Order of two Bloch levels at Γ in a hexagonal lattice with space group P6/m

A particle in the infinite continuum has H = −∇² + V, with

V = −0.5 C₁ + 0.5 C₂ + 0.2 C₃
C₁ = cos x + cos y + cos(x − y)
C₂ = [cos x + cos y + cos(x − y)] cos z
C₃ = cos(3x − y) + cos(2x − 3y) + cos(x + 2y)

The coordinates are the phases bᵢ·r of the cell's reciprocal basis, so ∇² = ∂x² + ∂x∂y + ∂y² + 0.5∂z², with energies in units of ħ²b₁²/2m. Reciprocal vectors G = (h, j, l) have integer entries, and |G|² = h² + hj + j² + 0.5l².

At Bloch vector k = (0, 0, 0), sector A is even under (x, y, z) → (−x, −y, −z) and (−y, x − y, −z). Sector B is odd under (−x, −y, −z) and (−y, x − y, −z). Bound their lowest levels, E_A and E_B, and Δ = E_B − E_A.

Bounds are rounded outwards (lower ones down, upper ones up). Percentages, and bounds on Δ for this V, come from the printed numbers.

Term by term V ≥ −(0.5×3 + 0.5×3 + 0.2×3) = −3.6, and subdividing the cell proves V ≥ v = −2.47.

Sector A has symmetrized waves of kinetic energy 0, 0.5, 1, …, of which 13 are needed.

function | kinetic energy t | mean square
f₁ = 1 | 0 | 1
f₂ = cos z | 0.5 | 1/2
f₃ = cos x + cos y + cos(x − y) | 1 | 3/2
f₄ = [cos x + cos y + cos(x − y)] cos z | 1.5 | 3/4
f₅ = cos(2x − y) + cos(x − 2y) + cos(x + y) | 3 | 3/2
f₆ = [cos(2x − y) + cos(x − 2y) + cos(x + y)] cos z | 3.5 | 3/4
f₇ = cos 2x + cos 2y + cos(2x − 2y) | 4 | 3/2
f₈ = [cos 2x + cos 2y + cos(2x − 2y)] cos z | 4.5 | 3/4
f₉ = cos(3x − y) + cos(2x − 3y) + cos(x + 2y) | 7 | 3/2
f₁₀ = cos(3x − 2y) + cos(2x + y) + cos(x − 3y) | 7 | 3/2
f₁₁ = cos 3x + cos 3y + cos(3x − 3y) | 9 | 3/2
f₁₂ = cos(4x − 2y) + cos(2x − 4y) + cos(2x + 2y) | 12 | 3/2
f₁₃ = cos(4x − y) + cos(3x − 4y) + cos(x + 3y) | 13 | 3/2

C₁f₁ = f₃
C₂f₁ = f₄
C₃f₁ = f₉
Vf₁ = −0.5 f₃ + 0.5 f₄ + 0.2 f₉
C₁f₃ = (3/2) f₁ + f₃ + f₅ + (1/2) f₇
C₂f₃ = (3/2) f₂ + f₄ + f₆ + (1/2) f₈
C₃f₃ = (1/2) f₅ + (1/2) f₇ + (1/2) f₁₀ + (1/2) f₁₁ + (1/2) f₁₂ + (1/2) f₁₃
Vf₃ = −0.75 f₁ + 0.75 f₂ − 0.5 f₃ + 0.5 f₄ − 0.4 f₅ + 0.5 f₆ − 0.15 f₇ + 0.25 f₈ + 0.1 f₁₀ + 0.1 f₁₁ + 0.1 f₁₂ + 0.1 f₁₃

So f₁ has energy θ = 0, and squared couplings (after normalization) w₃ = 0.5²×(3/2) = 0.375, w₄ = 0.5²×(3/4) = 0.1875 and w₉ = 0.2²×(3/2) = 0.06. Orthogonal to f₁ and f₃, H ≥ t + v ≥ 0.5 − 2.47 = −1.97. So E = −2.07 is a lower bound if the Schur complement of H − E on f₁ and f₃ is nonnegative. Each other function lowers that by at most the product of its couplings over t + v − E, which leaves [[a, b], [b, c]], with
a = 2.07 − 0.1875/1.1 − 0.06/6.6 ≥ 1.89
c = 3.855 − 0.28125/0.1 − 0.1875/1.1 − 0.24/2.6 − 0.1875/3.1 − 0.03375/3.6 − 0.046875/4.1 − 0.015/6.6 − 0.015/8.6 − 0.015/11.6 − 0.015/12.6 ≥ 0.691
|b| = |−0.75 − 0.1875/1.1| ≤ 0.921
As a > 0 and ac ≥ b², E_A ≥ −2.07. From above, f₁ + u f₃ has energy (−1.5 u + 0.75 u²)/(1 + 1.5 u²), and u = 0.55 gives E_A ≤ −0.41.

Sector B starts at t = 0.5, 1.5, 2, …, of which 13 are needed.

function | t | mean square
g₁ = sin z | 0.5 | 1/2
g₂ = [cos x + cos y + cos(x − y)] sin z | 1.5 | 3/4
g₃ = sin 2z | 2 | 1/2
g₄ = [cos x + cos y + cos(x − y)] sin 2z | 3 | 3/4
g₅ = [cos(2x − y) + cos(x − 2y) + cos(x + y)] sin z | 3.5 | 3/4
g₆ = [cos 2x + cos 2y + cos(2x − 2y)] sin z | 4.5 | 3/4
g₇ = [cos(2x − y) + cos(x − 2y) + cos(x + y)] sin 2z | 5 | 3/4
g₈ = [cos 2x + cos 2y + cos(2x − 2y)] sin 2z | 6 | 3/4
g₉ = [cos(3x − y) + cos(2x − 3y) + cos(x + 2y)] sin z | 7.5 | 3/4
g₁₀ = [cos(3x − 2y) + cos(2x + y) + cos(x − 3y)] sin z | 7.5 | 3/4
g₁₁ = [cos 3x + cos 3y + cos(3x − 3y)] sin z | 9.5 | 3/4
g₁₂ = [cos(4x − 2y) + cos(2x − 4y) + cos(2x + 2y)] sin z | 12.5 | 3/4
g₁₃ = [cos(4x − y) + cos(3x − 4y) + cos(x + 3y)] sin z | 13.5 | 3/4

C₁g₁ = g₂
C₂g₁ = (1/2) g₄
C₃g₁ = g₉
Vg₁ = −0.5 g₂ + 0.25 g₄ + 0.2 g₉
C₁g₂ = (3/2) g₁ + g₂ + g₅ + (1/2) g₆
C₂g₂ = (3/4) g₃ + (1/2) g₄ + (1/2) g₇ + (1/4) g₈
C₃g₂ = (1/2) g₅ + (1/2) g₆ + (1/2) g₁₀ + (1/2) g₁₁ + (1/2) g₁₂ + (1/2) g₁₃
Vg₂ = −0.75 g₁ − 0.5 g₂ + 0.375 g₃ + 0.25 g₄ − 0.4 g₅ − 0.15 g₆ + 0.25 g₇ + 0.125 g₈ + 0.1 g₁₀ + 0.1 g₁₁ + 0.1 g₁₂ + 0.1 g₁₃

Here θ = 0.5, and w₂ = 0.5²×(3/2) = 0.375, w₄ = 0.25²×(3/2) = 0.09375 and w₉ = 0.2²×(3/2) = 0.06. Keeping g₁ and g₂, with E = −0.58 below 2 − 2.47:
a = 1.08 − 0.09375/1.11 − 0.06/5.61 ≥ 0.984
c = 2.37 − 0.140625/0.11 − 0.09375/1.11 − 0.24/1.61 − 0.03375/2.61 − 0.09375/3.11 − 0.0234375/4.11 − 0.015/5.61 − 0.015/7.61 − 0.015/10.61 − 0.015/11.61 ≥ 0.801
|b| = |−0.75 − 0.09375/1.11| ≤ 0.835
As a > 0 and ac ≥ b², E_B ≥ −0.58. From above, g₁ + u g₂ has energy (0.5 − 1.5 u + 1.5 u²)/(1 + 1.5 u²), and u = 0.55 gives E_B ≤ 0.09.

So far −0.17 ≤ Δ ≤ 2.16, which leaves the order open. Now let P project on a sector's n functions of least kinetic energy, listed above or not. Ritz's upper bound ignores the rest. Schur's lower bound keeps the couplings to them, but lowers V to −2.47 among them. Aronszajn's lowers W = V + 2.47 ≥ 0 to WP(PWP)⁻¹PW, and also bounds the second level, which Temple's inequality needs.

sector | n | Ritz (upper) | Schur | Aronszajn | Temple | (upper − best lower)/splitting | time
A | 1 | 0.00 | −1.98 | −1.98 | no bound | 236% | 7 ms
A | 3 | −0.47 | −1.56 | −1.29 | −91.13 | 98% | 6 ms
A | 7 | −0.837 | −0.958 | −0.929 | −1.123 | 11% | 7 ms
A | 16 | −0.8990 | −0.9009 | −0.9009 | −0.9149 | 0.23% | 16 ms
A | 36 | −0.90032 | −0.90061 | −0.90060 | −0.90373 | 0.033% | 21 ms
A | 80 | −0.90056796 | −0.90056813 | −0.90056813 | −0.90057218 | 2.0×10⁻⁵% | 39 ms
B | 1 | 0.50 | −1.20 | −1.07 | no bound | 187% | 6 ms
B | 3 | 0.08 | −0.30 | −0.21 | −0.46 | 35% | 7 ms
B | 7 | −0.039 | −0.077 | −0.073 | −0.142 | 4.1% | 7 ms
B | 18 | −0.0608 | −0.0623 | −0.0623 | −0.0717 | 0.18% | 8 ms
B | 40 | −0.061980 | −0.062000 | −0.062000 | −0.062256 | 0.0024% | 16 ms
B | 88 | −0.06199747 | −0.06199756 | −0.06199756 | −0.06199951 | 1.1×10⁻⁵% | 37 ms

Hence 0.83857040 ≤ Δ ≤ 0.83857066, and A is lower. Among all the levels at this k (uncertified), E_A is band 1 and E_B is band 2.

First-order perturbation theory gives Δ = 0.5. Second order gives 0 − 0.375/1 − 0.1875/1.5 − 0.06/7 ≈ −0.509 for A, which is provably too high, by about 47% of |Δ|. For B it gives 0.5 − 0.375/1 − 0.09375/2.5 − 0.06/7 ≈ 0.079, which is provably too high, by about 17% of |Δ|.

With λV in place of V, the two unrounded second-order sums predict Δ ≈ 0.5 + 0.0875 λ².

λ | predicted | certified Δ
−1 | 0.588 | [0.600, 0.601]
0.25 | 0.505 | [0.509, 0.510]
0.5 | 0.522 | [0.569, 0.570]
1 | 0.588 | [0.838, 0.839]
2 | 0.850 | [1.33, 1.34]
4 | 1.90 | [2.04, 2.05]